Diamagnetism and the Landau bound combined

(a) A particle in the plane has H = Π² + V, where Π = p − A and ħ = 2m = 1. The field curl A is B = 4r² + 2, and V = 3r⁴. Enclose its lowest energy E₀ over all angular momenta.
(b) As in (a), with B = 4r² + 4.
(c) As in (a), with B = 4r² + 8.

Bounds are rounded outwards (lower ones down, upper ones up). Gaps and percentages come from the rounded numbers as printed.

(a) As [Π₁, Π₂] = iB, Π² − B is a square. By the diamagnetic inequality also Π² ≥ div W − W² for any radial field W, with div W = W′ + W/r. Mixing them in shares θ and 1 − θ gives H ≥ U = V + θB + (1 − θ)(div W − W²).

θ = 1 has U = 3r⁴ + 4r² + 2, and so E₀ ≥ 2.

θ = 0 with W = r²/2 + 3r/2 has
  U = 3r⁴ + (−r⁴/4 − 3r³/2 − 9r²/4 + 3r/2 + 3) = 11r⁴/4 − 3r³/2 − 9r²/4 + 3r/2 + 3
  U − 3 = 11r⁴/4 − 3r³/2 − 9r²/4 + 3r/2 = r(r − 2/3)²(11r/4 + 7/6) + r(r − 23/24)² + 109r/1728 ≥ 0
so E₀ ≥ 3.

θ = 1/2 with W = 2r²/3 + 8r/3 has
  U = 3r⁴ + (1/2)(4r² + 2) + (1/2)(−4r⁴/9 − 32r³/9 − 64r²/9 + 2r + 16/3) = 25r⁴/9 − 16r³/9 − 14r²/9 + r + 11/3
  U − 2633/720 = 25r⁴/9 − 16r³/9 − 14r²/9 + r + 7/720 = (r − 7/10)²(25r²/9 + 925r/441 + 5/252) + 2r³/147 ≥ 0
so E₀ ≥ 2633/720 > 3.65.

Upper bound. Take A azimuthal, of size r³ + r. Radial states see the potential r⁶ + 5r⁴ + r². The state ψ = e^(−ar²/2) has ⟨rⁿ⁺²⟩/⟨rⁿ⟩ = (n + 2)/(2a), and kinetic energy a. So ⟨H⟩ = a + 6/a³ + 10/a² + 1/a, which has a minimum near a = 3.07, and a = 3 gives E₀ ≤ 3 + 2/9 + 10/9 + 1/3 = 14/3 < 4.67.

So 3.65 ≤ E₀ ≤ 4.67, a gap of 26% of ⟨Π²⟩ (3.95). Numerically (uncertified) E₀ ≈ 4.587. On the same scale the lower bounds 2.00, 3.00 and 3.65 miss it by 65%, 40% and 24%, and the upper by 2.1%.

(b) θ = 1 has U = 3r⁴ + 4r² + 4, and so E₀ ≥ 4.

θ = 0 with W = r²/2 + 3r/2 has
  U = 3r⁴ + (−r⁴/4 − 3r³/2 − 9r²/4 + 3r/2 + 3) = 11r⁴/4 − 3r³/2 − 9r²/4 + 3r/2 + 3
  U − 3 = 11r⁴/4 − 3r³/2 − 9r²/4 + 3r/2 = r(r − 2/3)²(11r/4 + 7/6) + r(r − 23/24)² + 109r/1728 ≥ 0
so E₀ ≥ 3.

θ = 3/4 with W = r² + 4r has
  U = 3r⁴ + (3/4)(4r² + 4) + (1/4)(−r⁴ − 8r³ − 16r² + 3r + 8) = 11r⁴/4 − 2r³ − r² + 3r/4 + 5
  U − 5 = 11r⁴/4 − 2r³ − r² + 3r/4 = r(r − 2/3)²(11r/4 + 5/3) + r/108 ≥ 0
so E₀ ≥ 5.

Upper bound. Take A azimuthal, of size r³ + 2r. Radial states see the potential r⁶ + 7r⁴ + 4r². The state ψ = e^(−ar²/2) has ⟨rⁿ⁺²⟩/⟨rⁿ⟩ = (n + 2)/(2a), and kinetic energy a. So ⟨H⟩ = a + 6/a³ + 14/a² + 4/a, which has a minimum near a = 3.62, and a = 7/2 gives E₀ ≤ 7/2 + 48/343 + 8/7 + 8/7 = 4065/686 < 5.93.

So 5.00 ≤ E₀ ≤ 5.93, a gap of 17% of ⟨Π²⟩ (5.42). Numerically (uncertified) E₀ ≈ 5.867. On the same scale the lower bounds 4.00, 3.00 and 5.00 miss it by 34%, 53% and 16%, and the upper by 1.2%.

(c) θ = 1 has U = 3r⁴ + 4r² + 8, and so E₀ ≥ 8.

θ = 0 with W = 2r has
  U = 3r⁴ + (4 − 4r²) = 3r⁴ − 4r² + 4
  U − 8/3 = 3r⁴ − 4r² + 4/3 = 3(r² − 2/3)² ≥ 0
so E₀ ≥ 8/3 > 2.66.

θ = 9/10 with W = 7r has
  U = 3r⁴ + (9/10)(4r² + 8) + (1/10)(14 − 49r²) = 3r⁴ − 13r²/10 + 43/5
  U − 169/20 = 3r⁴ − 13r²/10 + 3/20 = 3(r² − 13/60)² + 11/1200 ≥ 0
so E₀ ≥ 169/20 = 8.45.

Upper bound. Take A azimuthal, of size r³ + 4r. Radial states see the potential r⁶ + 11r⁴ + 16r². The state ψ = e^(−ar²/2) has ⟨rⁿ⁺²⟩/⟨rⁿ⟩ = (n + 2)/(2a), and kinetic energy a. So ⟨H⟩ = a + 6/a³ + 22/a² + 16/a, which has a minimum near a = 5.04, and a = 5 gives E₀ ≤ 5 + 6/125 + 22/25 + 16/5 = 1141/125 < 9.13.

So 8.45 ≤ E₀ ≤ 9.13, a gap of 7.7% of ⟨Π²⟩ (8.88). Numerically (uncertified) E₀ ≈ 9.107. On the same scale the lower bounds 8.00, 2.66 and 8.45 miss it by 12%, 73% and 7.4%, and the upper by 0.26%.